Building a superpotential for a Song–Lin-type potential for bottomonium, one function at a time

In the continuum in three dimensions, H = −0.2∇² + V(r), in GeV and GeV⁻¹, for two quarks of mass 5, with V(r) = −0.9/√r + 0.5√r. Bound the lowest level E with ℓ = 0 and with ℓ = 1 by factorizing H. Errors are relative to the kinetic energy.

Bounds are rounded outwards (lower ones down, upper ones up). Errors come from the printed numbers, unless stated otherwise.

For ℓ = 0 and any φ(r), let A = d/dr − 1/r + φ. On reduced radial functions H = 0.2A†A + L, where L = V + 0.2(φ′ + 2φ/r − φ²), so E ≥ inf L (Barta), as A†A ≥ 0. If the solution of Au = 0 has a finite norm and energy, it gives the upper bound ⟨L⟩. Maximizing inf L is a convex problem. Of 29 candidate terms, each step adds the one that does best and can be rounded and proved in interval arithmetic, with near ties going to the shorter formula. A few of the others, picked by rank, are compared with it, using unrounded and uncertified optima. The tables give each step's bounds, L at a few radii, and the time to round and prove the lower bound. Errors are measured from the middle of the node count's interval.

1. Alone, r^(1/4) leaves an error of 9.5%. Using a constant instead would make it 3.4 times as large, and using 1/(5 + r) instead would make it 4.8 times as large. With φ = 1.4r^(1/4), L = 0.63/r^(3/4) − 0.9/√r + 0.108√r ≥ −0.165, tightest at r ≈ 0.83. Here u = r exp(−1.12r^(5/4)).
2. Adding r/√(4 + r²) removes 78% of the error. That gain would be 99% as large with r e^(−0.5r), 16% with 1/(2 + r) and under 1% with 1/r. With φ = 31r^(1/4)/27 + 0.54r/√(4 + r²), L = 31/(60r^(3/4)) − 0.9/√r + 1723√r/7290 + 0.324/√(4 + r²) − 0.248r^(5/4)/√(4 + r²) − 0.05832r²/(4 + r²) − 0.108r²/(4 + r²)^(3/2) ≥ −0.1377, tightest at r ≈ 0.58 and 1.9. Here u = r exp(−124r^(5/4)/135 − 0.54√(4 + r²)).
3. Adding r e^(−2r) removes 90% of the error. That gain would be 85% as large with r/√(0.25 + r²), 15% with 1/(0.5 + r) and under 1% with 1/r. With φ = 0.8r^(1/4) + 1.0716r/√(4 + r²) + 0.705r e^(−2r), φ′ = 0.2/r^(3/4) + 4.2864/(4 + r²)^(3/2) + 0.705(1 − 2r)e^(−2r) and L ≥ −0.13061, tightest at r ≈ 0.81 and 1.8.
4. Adding r/(0.04 + r²) removes 38% of the error. That gain would be 69% as large with r/√(0.04 + r²). With φ = 0.65r^(1/4) + 1.3029r/√(4 + r²) + 0.934r e^(−2r) + 0.0147r/(0.04 + r²), φ′ = 0.1625/r^(3/4) + 5.2116/(4 + r²)^(3/2) + 0.934(1 − 2r)e^(−2r) − 0.3675(1 + 5r)(5r − 1)/(1 + 25r²)² and L ≥ −0.13032, tightest at r ≈ 0.77 and 2.0.

A validated node count gives −0.12984262 < E < −0.12984261, with a kinetic energy near 0.370.
step | lower | error | upper | error | L(0.1) | L(0.51) | L(0.95) | L(1.6) | L(3) | time
1 | −0.165 | 9.5% | −0.1284 | 0.39% | 0.731 | −0.139 | −0.163 | −0.132 | −0.056 | 10 ms
2 | −0.1377 | 2.1% | −0.12965 | 0.052% | 0.2887 | −0.1369 | −0.1345 | −0.1363 | −0.1264 | 40 ms
3 | −0.13061 | 0.21% | −0.1298389 | 0.0010% | −0.0824 | −0.13001 | −0.13053 | −0.13052 | −0.1198 | 70 ms
4 | −0.13032 | 0.13% | −0.1298413 | 0.00036% | −0.12948 | −0.12980 | −0.13012 | −0.12989 | −0.12111 | 0.1 s

Refitting without one term multiplies the final unrounded error by ∞ (r^(1/4)), 6.5 (r/√(4 + r²)), 4.6 (r e^(−2r)) and 1.6 (r/(0.04 + r²)). At step 4 the dual optimum (uncertified), the lowest-energy distribution that these terms can't rule out, puts probabilities 0.005, 0.076, 0.664 and 0.255 at r ≈ 0.0969, 0.255, 0.773 and 1.98. Its ⟨r⟩ ≈ 1.04 and ⟨V⟩ ≈ −0.501 compare with the true 1.03 and −0.500.

For ℓ = 1, L = V + 0.2(φ′ + 4φ/r − φ²).

1. Alone, r^(1/4) leaves an error of 7.5%. Using a constant instead would make it 2.6 times as large, and using 1/(5 + r) instead would make it 4.1 times as large. With φ = 1.15r^(1/4), L = 0.9775/r^(3/4) − 0.9/√r + 0.2355√r ≥ 0.273, tightest at r ≈ 1.7. Here u = r² exp(−0.92r^(5/4)).
2. Adding r e^(−0.2r) removes 92% of the error. That gain would be 98% as large with r/(25 + r²). With φ = 0.69r^(1/4) + 0.4073r e^(−0.2r), L = 0.5865/r^(3/4) − 0.9/√r + 0.40478√r + 0.4073e^(−0.2r) − 0.016292r e^(−0.2r) − 0.1124148r^(5/4) e^(−0.2r) − 0.033178658r²e^(−0.4r) ≥ 0.2969, tightest at r ≈ 0.90 and 2.2. Here u = r² exp(−0.552r^(5/4) + 10.1825e^(−0.2r) + 2.0365r e^(−0.2r)).
3. Adding r e^(−r²) removes 30% of the error. That gain would be 59% as large with r/√(25 + r²). With φ = 0.62r^(1/4) + 0.4694r e^(−0.2r) + 0.05r e^(−r²), L = 0.527/r^(3/4) − 0.9/√r + 0.42312√r + 0.4694e^(−0.2r) − 0.018776r e^(−0.2r) − 0.1164112r^(5/4) e^(−0.2r) − 0.044067272r²e^(−0.4r) + 0.05e^(−r²) − 0.0124r^(5/4) e^(−r²) − 0.02r²e^(−r²) − 0.009388r²e^(−r(0.2 + r)) − 0.0005r²e^(−2r²) ≥ 0.2975, tightest at r ≈ 1.2 and 2.5.

A validated node count gives 0.2988810 < E < 0.2988811, with a kinetic energy near 0.343.
step | lower | error | upper | error | L(0.5) | L(1.1) | L(1.8) | L(2.5) | L(4) | time
1 | 0.273 | 7.5% | 0.3005 | 0.47% | 0.538 | 0.299 | 0.274 | 0.295 | 0.367 | 9 ms
2 | 0.2969 | 0.58% | 0.298940 | 0.017% | 0.3114 | 0.2975 | 0.2975 | 0.2975 | 0.3277 | 30 ms
3 | 0.2975 | 0.40% | 0.298915 | 0.0099% | 0.3049 | 0.2976 | 0.2986 | 0.2975 | 0.3215 | 60 ms

At step 3 the dual optimum (uncertified), the lowest-energy distribution that these terms can't rule out, puts probabilities 0.4909 and 0.5091 at r ≈ 1.119 and 2.517. Its ⟨r⟩ ≈ 1.83 and ⟨V⟩ ≈ −0.0430 compare with the true 1.83 and −0.0436.

These factorizations alone put the excitation energy between 0.4273 and 0.4293.